Bottom of the lowest band, from local energies, in a hexagonal lattice with plane group p6

A particle in the infinite continuum has H = −∇² + V, where

V = 0.3 C₁ − 0.3 C₂
C₁ = cos 2x + cos 2y + cos(2x − 2y)
C₂ = cos(3x − y) + cos(2x − 3y) + cos(x + 2y)

The coordinates are the phases bᵢ·r of the cell's reciprocal basis, so ∇² = ∂x² + ∂x∂y + ∂y², with energies in units of ħ²b₁²/2m. Reciprocal vectors G = (h, j) have integer entries, and |G|² = h² + hj + j². Bound the least energy E₀, which is measured from V's mean.

Bounds are rounded outwards (lower ones down, upper ones up). Percentages come from the printed numbers.

Term by term V ≥ −(0.3×3 + 0.3×3) = −1.8, and subdividing the cell proves V ≥ v = −1.13. To improve on E₀ ≥ −1.13, write H = (∇ + ∇S)†·(∇ + ∇S) + ε, with S real and periodic. Here ε = V + ∇²S − |∇S|² is the local energy of exp(−S). The first term is nonnegative and annihilates exp(−S), so min ε ≤ E₀ ≤ max ε (Barta).

Build S from C₁ and C₂. Each symmetrized wave C below has −∇²C = tC, so its coefficient in ∇Cᵢ·∇Cⱼ is that in CᵢCⱼ times (tᵢ + tⱼ − t)/2.

wave | t | size at most
C₁ | 4 | 3
C₂ | 7 | 3
C₃ = cos x + cos y + cos(x − y) | 1 | 3
C₄ = cos(2x − y) + cos(x − 2y) + cos(x + y) | 3 | 3
C₅ = cos 3x + cos 3y + cos(3x − 3y) | 9 | 3
C₆ = cos(4x − 2y) + cos(2x − 4y) + cos(2x + 2y) | 12 | 3
C₇ = cos(4x − 3y) + cos(3x + y) + cos(x − 4y) | 13 | 3
C₈ = cos 4x + cos 4y + cos(4x − 4y) | 16 | 3
C₉ = cos(5x − 3y) + cos(3x + 2y) + cos(2x − 5y) | 19 | 3
C₁₀ = cos(5x − y) + cos(4x − 5y) + cos(x + 4y) | 21 | 3
C₁₁ = cos(5x − 4y) + cos(4x + y) + cos(x − 5y) | 21 | 3
C₁₂ = cos(6x − 2y) + cos(4x − 6y) + cos(2x + 4y) | 28 | 3

C₁² = 3/2 + C₁ + C₆ + (1/2) C₈, so |∇C₁|² = 6 + 2 C₁ − 2 C₆ − 2 C₈
C₁C₂ = (1/2) C₃ + (1/2) C₄ + (1/2) C₅ + (1/2) C₇ + (1/2) C₉ + (1/2) C₁₀, so ∇C₁·∇C₂ = (5/2) C₃ + 2 C₄ + (1/2) C₅ − (1/2) C₇ − 2 C₉ − (5/2) C₁₀
C₂² = 3/2 + C₂ + C₁₁ + (1/2) C₁₂, so |∇C₂|² = 21/2 + (7/2) C₂ − (7/2) C₁₁ − (7/2) C₁₂

For S = s₁C₁ + s₂C₂, ε has mean −6 s₁² − 10.5 s₂², and its terms include C₁ times 0.3 − 4 s₁ − 2 s₁² and C₂ times −0.3 − 7 s₂ − 3.5 s₂².

The coefficients 0.075 and −3/70 would make ∇²S cancel V. Tuned for a term-by-term estimate, S = 0.072 C₁ − 0.044 C₂ gives
ε = −0.051432 + 0.001632 C₁ + 0.001224 C₂ + 0.01584 C₃ + 0.012672 C₄ + 0.003168 C₅ + 0.010368 C₆ − 0.003168 C₇ + 0.010368 C₈ − 0.012672 C₉ − 0.01584 C₁₀ + 0.006776 C₁₁ + 0.006776 C₁₂.
The waves add up to at most 0.30152 in size, so E₀ ≥ −0.3530.

Tuned for the true minimum, S = 0.065 C₁ − 0.042 C₂ gives
ε = −0.043872 + 0.03155 C₁ − 0.012174 C₂ + 0.01365 C₃ + 0.01092 C₄ + 0.00273 C₅ + 0.00845 C₆ − 0.00273 C₇ + 0.00845 C₈ − 0.01092 C₉ − 0.01365 C₁₀ + 0.006174 C₁₁ + 0.006174 C₁₂.
Subdivision proves −0.1289 ≤ ε ≤ 0.127 everywhere.

Since min ε is concave in S, it can be maximized numerically, and then proved by subdivision. The listed waves join S in order of their terms' sizes in the last ε above. The shortfall is measured from the upper end of −0.0516878 ≤ E₀ ≤ −0.0516877, which Ritz's method and a Schur complement give in 453 fully symmetric functions (the ground state is positive, so it has that symmetry).

waves in S | rounded coefficients of C₁, C₂ | E₀ ≥ | relative shortfall | time
C₁ and C₂ | 0.065, −0.042 | −0.1285 | 149% | 31 ms
+ C₃, C₁₀ | 0.067, −0.044 | −0.1050 | 103% | 48 ms
+ C₄, C₆, C₉ | 0.068, −0.044 | −0.0834 | 61% | 68 ms
+ C₅, C₇, C₈, C₁₁, C₁₂ | 0.072, −0.044 | −0.0562 | 8.7% | 0.2 s
+ 12 more from the previous row's ε | 0.072, −0.043 | −0.05265 | 1.9% | 0.4 s
+ 24 more from the previous row's ε | 0.072, −0.043 | −0.051734 | 0.090% | 2.0 s

Add one wave to C₁ and C₂ and optimize again, for six of the ten others. C₃ with a rounded coefficient of 0.014 gives E₀ ≥ −0.1173 (removing 15% of the shortfall), C₄ with 0.0064 gives −0.1253 (4.2%), C₆ with 0.00095 gives −0.1240 (5.9%) and C₁₀ with −0.00054 gives −0.1050 (31%). C₈ and C₉ each remove little or nothing.

Second-order perturbation theory gives −0.3²×(3/2)/4 − 0.3²×(3/2)/7 ≈ −0.05304, which is provably too low, by about 2.6% of |E₀|.